Two bosons in a triple well, in one dimension

Two bosons (ħ = m = 1) move in the continuum on the whole line, in the potential v(x) = −4.5 exp(−(x + 3)²) − 5 exp(−x²) − 5 exp(−(x − 3)²). They have the Rydberg-dressed repulsion w(r) = 2/[1 + r⁶]. E is the lowest level, and E′ the second level.

Bounds, including those on v and orbital energies, are rounded outwards (lower ones down, upper ones up). Tabulated gaps come from the printed numbers.

Cutting the line at ±7 with Neumann conditions can only lower E, and v ≥ −0.001 outside. With one or two particles out there, their repulsion dropped and the rest bounded as below, the energy is at least −3.642 − 0.001 = −3.643 or −2 × 0.001 = −0.002. So a lower bound for |x| < 7 holds on the whole line, up to −3.643.

Inside the cuts, orbitals 1 to 4 have energies of at least −3.6418, −3.6003, −3.1981, −1.5453. Dropping w gives E ≥ −2 × 3.6418 = −7.2836.

A preliminary trial state gives E ≤ −7.22. Bazley's inequality w ≥ P[P(w + c)⁻¹P]⁻¹P − c holds for any projection P and shift c > 0. If P keeps the orbital products with energy under the cutoff −7.22 + c, all others stay at or above −7.22, and a finite matrix gives the bound. For the orbitals (1,1) alone, ⟨w⟩ ≈ 0.887 would become 1/0.3835 − 2 ≈ 0.608 at c = 2. The cutoff −5.22 keeps six states and gives −7.230. The best trial state's main configurations in the first eight orbitals have these uncertified weights.
orbitals | energy | in that matrix's lowest state | in the best trial state
(1,1) | −2 × 3.6418 = −7.2836 | 0.5062 | 0.5054
(2,2) | −2 × 3.6003 = −7.2006 | 0.4485 | 0.4488
(1,2) | −3.6418 − 3.6003 = −7.2421 | 0.0453 | 0.0452
(1,4) | −3.6418 − 1.5453 = −5.1871 | left out | 0.0004
all others | – | under 0.0005 | 0.0002

Rayleigh–Ritz with walls at ±7 gives upper bounds, and gaps are relative to w's effect, 0.0545.
c | cutoff | Neumann states | lower | upper | gap | time
2 | −5.22 | 6 | −7.2299 | −7.2270 | 5.3% | 20 ms
5 | −2.22 | 33 | −7.22917 | −7.22889 | 0.51% | 30 ms
10 | 2.78 | 113 | −7.229097 | −7.229036 | 0.11% | 40 ms
30 | 22.78 | 441 | −7.2290799 | −7.2290768 | 0.0057% | 0.18 s
So −7.2290799 ≤ E ≤ −7.2290768. Even without w, the enclosures of the orbital energies would leave a gap of 1.7×10⁻⁶. The trial state has ⟨w⟩ ≈ 0.0138 and largest natural occupations 1.058, 0.941, under 0.001, under 0.001, with 0.005, 0.995 and 1.000 particles nearest to x = −3, 0 and 3.

The same method encloses the other states.
state | bound without w (inside the cuts) | main orbitals and weight | lower | upper | minus E
second level | −7.2421 | (1,3), 97% | −6.8327268 | −6.8327239 | [0.3963500, 0.3963560]
third level | −7.2006 | (2,3), 97% | −6.7915125 | −6.7915095 | [0.4375643, 0.4375704]

Other repulsions give:
w | E | E′ − E
0.2/[1 + r⁶] | [−7.25003, −7.25001] | [0.17104, 0.17107]
0.5/[1 + r⁶] | [−7.24234, −7.24233] | [0.38229, 0.38231]
1/[1 + r⁶] | [−7.23677, −7.23676] | [0.39960, 0.39962]
3/[1 + r⁶] | [−7.22261, −7.22260] | [0.39261, 0.39264]